Beyond T2 with three-electron density matrices: HNOH⁺, (8e, 7o)

The model geometry is planar Cs, with these bond lengths in Å: N–O 1.21; N–H1 1.05; O–H2 1.00. Angles: H1–N–O 106°, H2–O–N 111°. Dihedral: H1–N–O–H2 180°. H is the Coulomb Hamiltonian of 8 electrons in the 7 natural orbitals of a ¹A′ CASSCF/def2-SVP solution, with 4 inner orbitals (4 a′) kept full. This finite model is defined by its integrals in double precision, and its lower bounds say nothing about the continuum.

Orbitals (Cs labels; main atomic weights):
1 (a′): on N; N 2s 70%, N 2p 17%
2 (a′): σ(O–H2); O 2p 62%, H2 1s 22%
3 (a′): σ(N–O); O 2p 54%, N 2p 40%
4 (a″): π(N–O); O 2p 69%, N 2p 30%
5 (a″): π*(N–O); N 2p 66%, O 2p 29%
6 (a′): σ*(N–O); N 2p 42%, O 2p 26%
7 (a′): σ*(O–H2); H2 1s 60%, O 2p 17%, non-valence 15%

The determinant Φ with occupations |2222000⟩ lies at −129.9365 hartree. E is H's lowest singlet eigenvalue, in millihartree (mEh) from there, and −E will be called the correlation energy. How much of the gap that the two-electron conditions leave do the four three-electron conditions close, and which of them matter?

Energy bounds are rounded outwards (lower ones down, upper ones up). The gaps and percentages that follow come from the printed numbers, except the last sentence's shares, which are rounded to add up to 100%.

⟨H⟩ is linear in the one- and two-electron density matrices (the moments), so its minimum under conditions that every state obeys is a lower bound, here certified in interval arithmetic. The minimizing moments are called the optimum. With annihilators a, occupations n = a†a and their total N, ⟨B†B⟩ ≥ 0 for any linear combination B of monomials aa (D), a†a† (Q) or a†a (G). For aaa (T1) or a†aa (T2), the three-electron terms cancel in ⟨B†B + BB†⟩ ≥ 0. The moments are spin-invariant, and obey the sum rules ⟨X(N − 8)⟩ = ⟨XS_z⟩ = 0 for X = 1 or a†a.

Full CI (260 ¹A′ functions) gives a state Ψ with the leading weights |2222000⟩ 0.940, |2220200⟩ 0.023, |2211110⟩ 0.013, |2022002⟩ 0.0064, |2202020⟩ 0.0045, |2121101⟩ 0.0033. Ψ proves E ≤ −128.1266 and is numerically exact, so a lower bound's gap to that is its own slack. With two-electron moments alone:
conditions | E ≥ | gap | gap over −E | seconds
DQG | −135.82 | 7.6934 | 6.0% | 0.2
DQG+T1 | −131.57 | 3.4434 | 2.7% | 0.3
DQG+T1+T2 | −128.604 | 0.4774 | 0.37% | 2.1

T1 and T2 each ask only that a sum of two squares be positive. With three-electron moments as further unknowns, each square can be held positive alone: ⟨B†B⟩ ≥ 0 for B of type aaa (D3) and a†a†a† (Q3), which add up to T1, and a†aa (E3) and a†a†a (F3), which add up to T2. The sum rules, now also with X = a†a†aa, tie the 56 electron triples to the 28 pairs. The unknowns grow from 365 to 3,903, and the new conditions are matrices of these sizes, by spatial symmetry.
operators | a′ | a″
D3, Q3, spin 1/2 | 60 | 52
D3, Q3, spin 3/2 | 15 | 20
E3, F3, spin 1/2 | 185 | 158
E3, F3, spin 3/2 | 75 | 72

Each line below adds some of them to DQG+T1+T2. An eigenvalue is the least value of a condition's mean square over B with coefficients of norm 1, and the last column has those below −10⁻⁵ of the conditions left out, at the optimum found. That optimum is uncertified. Its three-electron moments do not enter ⟨H⟩ and need not be unique, so one violated inequality can sometimes be mended at no cost, even where the whole condition cannot.
added | E ≥ | gap over −E | share of the DQG+T1+T2 gap closed | seconds | eigenvalues
D3 and Q3 | −128.604 | 0.37% | 0% | 44 | E3 −0.0026, F3 −0.0029
E3 | −128.2368 | 0.086% | 77% | 49 | Q3 −0.00034, F3 −0.00058
F3 | −128.1641 | 0.029% | 92% | 49 | D3 −0.00007, E3 −0.00014
E3 and F3 | −128.1405 | 0.011% | 97% | 53 | –
all four | −128.1399 | 0.010% | 97% | 64 | –

With D3 and Q3, the optimum violates F3, for example on orbitals 1 [on N], 5 [π*(N–O)] and 6 [σ*(N–O)]. Take B₁ = a†₅↑a†₆↑a₁↓, B₂ = a†₁↑a†₆↑a₅↓ and B₃ = a†₁↑a†₅↑a₆↓.
rounded mean of | Ψ | optimum
B₁†B₁ = n₁↓(1−n₅↑)(1−n₆↑) = n₁↓ − n₁↓n₅↑ − n₁↓n₆↑ + n₁↓n₅↑n₆↑ | 0.95271 | 0.95231
B₂†B₂ = (1−n₁↑)n₅↓(1−n₆↑) | 0.00228 | 0.00215
B₃†B₃ = (1−n₁↑)(1−n₅↑)n₆↓ | 0.00027 | 0.00011
B₁†B₂ = −(1−n₆↑)a†₁↑a†₁↓a₅↓a₅↑ | 0.04399 | 0.04415
B₁†B₃ = (1−n₅↑)a†₁↑a†₁↓a₆↓a₆↑ | −0.01491 | −0.01512
B₂†B₃ = −(1−n₁↑)a†₅↑a†₅↓a₆↓a₆↑ | −0.00069 | −0.00018
For B = B₁ − 11B₂ + 14B₃, the last column gives ⟨B†B⟩ = 0.95231 + 121×0.00215 + 196×0.00011 − 22×0.04415 − 28×0.01512 + 308×0.00018 = −0.10520, against 0.10877 in Ψ. T2 lets this pass, because the optimum's ⟨BB†⟩ is about 7.8, which makes up for it. Imposing this 3×3 block alone gains next to nothing.

With E3, the optimum violates F3, for example on orbitals 1 [on N], 2 [σ(O–H2)] and 4 [π(N–O)]. Take B₁ = a†₁↑a†₄↑a₂↓ and B₂ = a†₁↑a†₂↑a₄↓.
rounded mean of | Ψ | optimum
B₁†B₁ = (1−n₁↑)n₂↓(1−n₄↑) = n₂↓ − n₁↑n₂↓ − n₂↓n₄↑ + n₁↑n₂↓n₄↑ | 0.00007 | 0.00009
B₂†B₂ = (1−n₁↑)(1−n₂↑)n₄↓ | 0.00004 | 0.00002
B₁†B₂ = −(1−n₁↑)a†₂↑a†₂↓a₄↓a₄↑ | 0.00000 | −0.00018
In the last column the cross term's size exceeds the Cauchy–Schwarz limit √(0.00009×0.00002) = 0.00004. For B = B₁ + B₂, ⟨B†B⟩ = 0.00009 + 0.00002 − 2×0.00018 = −0.00025, against 0.00011 in Ψ. T2 lets this pass, because the optimum's ⟨BB†⟩ is about 0.036, which makes up for it. Imposing this 2×2 block alone gives E ≥ −128.2365, closing 0.3% of the gap of that rung.

The optima can be compared with Ψ. In this selection, n with no arrow counts both spins, and S is an orbital's spin.
rounded mean of | Ψ | all four | DQG+T1+T2 | DQG
n₁ | 1.994 | 1.994 | 1.994 | 1.993
n₂ | 1.978 | 1.978 | 1.978 | 1.975
n₃ | 1.972 | 1.972 | 1.972 | 1.969
n₄ | 1.933 | 1.933 | 1.933 | 1.926
n₅ | 0.072 | 0.072 | 0.072 | 0.082
n₆ | 0.028 | 0.028 | 0.029 | 0.030
n₇ | 0.022 | 0.022 | 0.022 | 0.025
a†₅↑a†₅↓a₄↓a₄↑ | −0.152 | −0.152 | −0.152 | −0.160
a†₇↑a†₇↓a₂↓a₂↑ | −0.082 | −0.082 | −0.082 | −0.091
a†₆↑a†₆↓a₃↓a₃↑ | −0.070 | −0.070 | −0.071 | −0.076
S₄·S₅ | −0.011 | −0.011 | −0.011 | −0.010
S₃·S₆ | −0.010 | −0.010 | −0.010 | −0.011

So −128.1399 ≤ E ≤ −128.1266. The three-electron conditions divide the gap by about 0.4774/0.0133 = 36, for 30 times the run time. What is left is the sum of the certificate's squares in Ψ. In the one found, before rounding, F3 holds 64%, E3 holds 33% and Q3 holds 3%.